Onsager's lower bound for Rf³⁺

The rutherfordium ion Rf³⁺ has 101 electrons and a fixed nucleus, with H = Σᵢ(−½∇ᵢ² − 104/rᵢ) + W (continuum, nonrelativistic, atomic units), where W sums 1/rᵢⱼ over 5050 pairs. Bound its lowest energy E by replacing W with a one-electron potential.

Bounds are rounded outwards (lower ones down, upper ones up). Gaps and percentages come from the printed numbers.

The Hartree–Fock determinant [Rn] 5f¹⁴ 6d ²D gives E ≤ −34335. Its repulsion, 12732, is a spherical Hartree energy of 13260 less X = 528 for exchange and self-interaction. Dropping W leaves hydrogenic shells with 2, 8, 18, 32 and 41 electrons, so E ≥ −104²(2/2 + 8/8 + 18/18 + 32/32 + 41/50) ≥ −52134.

Smear each electron into a unit cloud ∝ exp(−|x − xᵢ|²/s²). By Newton's theorem two clouds repel by at most 1/rᵢⱼ, and the 101 clouds minus any screening charge σ have positive Coulomb energy, a square that we drop. If σ is a sum of Gaussians with charges q and radii a,

W ≥ Σᵢu(rᵢ) − D,  u(r) = Σq erf(r/√(a² + s²))/r − 1/(√(2π)s),  D = ΣΣqq′/√(π(a² + a′²)).

The electrons are now independent, so E is at least the sum of the 101 lowest levels of −½∇² − 104/r + u, less D. One Gaussian, with q = 75.6, a = 0.2 and s = 0.052, makes u = 75.6 erf(r/√0.042704)/r − 1/(0.052√(2π)) and D = 75.6²/(0.2√(2π)) ≤ 11400.50. Sturm counts bound the levels from below, per electron: 1s² −5003.77, 2s² −958.96, 2p⁶ −955.58, 3s² −250.62, 3p⁶ −244.39, 3d¹⁰ −231.19, 4s² −76.14, 4p⁶ −70.75, 4d¹⁰ −59.15, 5s² −40.80, 4f¹⁴ −39.57, 5p⁶ −38.61, 5d¹⁰ −34.29, 5f¹⁴ −27.83, 6s² −27.53, 6p⁶ −26.46, 6d −24.35, so E ≥ −24944.63 − 11400.50 ≥ −36346.

Mean radii run from 0.015 to 2.1, so let each electron take, at each r, the allowed s that makes u largest. Each row refits the parameters (the first four rows start from the later ones), and its gap is measured from −34335.

Gaussians in σ | total charge | allowed widths | E ≥ | gap | gap/X | seconds
1 | 75.6 | 0.052 | −36346 | 2011 | 3.81 | 0.6
5 | 100.9 | 0.041 | −35506 | 1171 | 2.22 | 0.8
5 | 100.8 | 0.024, 0.089 | −35078 | 743 | 1.41 | 0.8
6 | 101.1 | 0.019, 0.05, 0.16 | −34964 | 629 | 1.19 | 1
1 | 74.6 | all | −35986 | 1651 | 3.13 | 0.4
2 | 91.2 | all | −35027 | 692 | 1.31 | 0.5
3 | 98.3 | all | −34874 | 539 | 1.02 | 1
4 | 99.2 | all | −34853 | 518 | 0.981 | 2
5 | 101 | all | −34850 | 515 | 0.975 | 2
6 | 100.8 | all | −34849 | 514 | 0.973 | 2

Of the first row's gap, more Gaussians alone remove 42%, free widths alone 18%, and both 74%.

With the single width 0.041, (q, a) = (4.8, 0.047), (14, 0.085), (33.8, 0.21), (33.4, 0.57), (14.9, 1.3) gives D ≤ 12521.71 and, per electron, the lower bounds 1s² −4910.43, 2s² −896.29, 2p⁶ −884.77, 3s² −238.39, 3p⁶ −228.23, 3d¹⁰ −205.23, 4s² −70.20, 4p⁶ −64.74, 4d¹⁰ −53.33, 4f¹⁴ −36.22, 5s² −23.35, 5p⁶ −21.00, 5d¹⁰ −16.51, 6s² −12.01, 6p⁶ −11.35, 5f¹⁴ −11.00, 6d −10.42, so E ≥ −22984.08 − 12521.71 ≥ −35506.

The last row's (q, a) = (1.5, 0.013), (5, 0.036), (13.4, 0.086), (31.9, 0.21), (31.7, 0.53), (17.3, 1.1) gives D ≤ 13244.13 (the unrounded sum of self-energies near 69.0, 277, 833, 1933, 756, 109 and cross terms near 221, 261, 257, 101, 26.6, 811, 845, 337, 88.7, 2126, 893, 237, 2002, 556, 507). At a few radii, with one term for each Gaussian and the smeared electron's self-energy last, adding the terms as rounded:

r | best s | u(r) | screened charge 104 − ru
0.01 | 0.010 | 92 + 147 + 174 + 171 + 67 + 18 − 40 = 629 | 97.7
0.03 | 0.016 | 48 + 120 + 166 + 170 + 67 + 18 − 25 = 564 | 87.1
0.1 | 0.034 | 15.0 + 49.8 + 117.1 + 157.5 + 66.6 + 17.7 − 11.7 = 412.0 | 62.8
0.3 | 0.082 | 5.0 + 16.7 + 44.7 + 100.0 + 60.3 + 17.3 − 4.9 = 239.1 | 32.3
1 | 0.29 | 1.50 + 5.00 + 13.40 + 31.90 + 31.09 + 13.60 − 1.38 = 95.11 | 8.9
3 | 1.2 | 0.50 + 1.67 + 4.46 + 10.63 + 10.55 + 5.71 − 0.33 = 33.19 | 4.4

Its lowest levels, beside those of the bare nucleus:

subshell | electrons | −104²/2n² | level ≥ | running sum
1s | 2 | −5408 | −4793.96 | −9587.92
2s | 2 | −1352 | −858.06 | −11304.04
2p | 6 | −1352 | −835.54 | −16317.28
3s | 2 | −601 | −227.53 | −16772.34
3p | 6 | −601 | −215.80 | −18067.14
3d | 10 | −601 | −193.31 | −20000.24
4s | 2 | −338 | −62.59 | −20125.42
4p | 6 | −338 | −56.84 | −20466.46
4d | 10 | −338 | −45.88 | −20925.26
4f | 14 | −338 | −30.45 | −21351.56
5s | 2 | −216 | −15.22 | −21382.00
5p | 6 | −216 | −12.77 | −21458.62
5d | 10 | −216 | −8.33 | −21541.92
6s | 2 | −150 | −3.24 | −21548.40
5f | 14 | −216 | −2.84 | −21588.16
6p | 6 | −150 | −2.50 | −21603.16
6d | 1 | −150 | −1.39 | −21604.55

So E ≥ −21604.55 − 13244.13 ≥ −34849, and the gap of 514 is 1.5% of the upper bound's size and 4.0% of the repulsion. Deleting each Gaussian in turn, without refitting, costs 64, 359, 1315, 3123, 1069 and 125.

Evaluating each step in the determinant splits the gap (uncertified):

source | first row | last row
smearing | 750 | 221
square: clouds about their spherical mean | 451 | 287
square: that mean minus σ | 685 | 3
the rest: orbital relaxation, mesh and rounding | 125 | 3

The hole energy, u minus the potential of σ, stands in for exchange. Per electron:

orbital | ⟨r⟩ | s there | exchange | hole energy | ratio
1s | 0.015 | 0.011 | −36.8 | −56.6 | 1.5
2s | 0.060 | 0.024 | −15.6 | −27.0 | 1.7
2p | 0.051 | 0.022 | −15.5 | −29.9 | 1.9
3s | 0.15 | 0.046 | −8.19 | −14.8 | 1.8
3p | 0.14 | 0.044 | −8.06 | −15.6 | 1.9
3d | 0.12 | 0.039 | −7.94 | −16.5 | 2.1
4s | 0.31 | 0.084 | −4.49 | −8.20 | 1.8
4p | 0.31 | 0.084 | −4.33 | −8.35 | 1.9
4d | 0.30 | 0.082 | −4.08 | −8.46 | 2.1
4f | 0.28 | 0.077 | −3.71 | −8.51 | 2.3
5s | 0.62 | 0.17 | −2.26 | −4.22 | 1.9
5p | 0.64 | 0.18 | −2.11 | −4.12 | 2.0
5d | 0.70 | 0.19 | −1.81 | −3.82 | 2.1
5f | 0.87 | 0.24 | −1.25 | −3.04 | 2.4
6s | 1.4 | 0.44 | −0.753 | −1.64 | 2.2
6p | 1.6 | 0.52 | −0.604 | −1.45 | 2.4
6d | 2.1 | 0.74 | −0.398 | −0.982 | 2.5

Summed over the determinant's electrons, hole energies overshoot exchange by 40, 109, 144, 143, 61 and 7.4 in shells n = 1, 2, 3, 4, 5 and 6. The gap is 439 times the 6d orbital's binding energy, 1.17, far too coarse for ionization energies.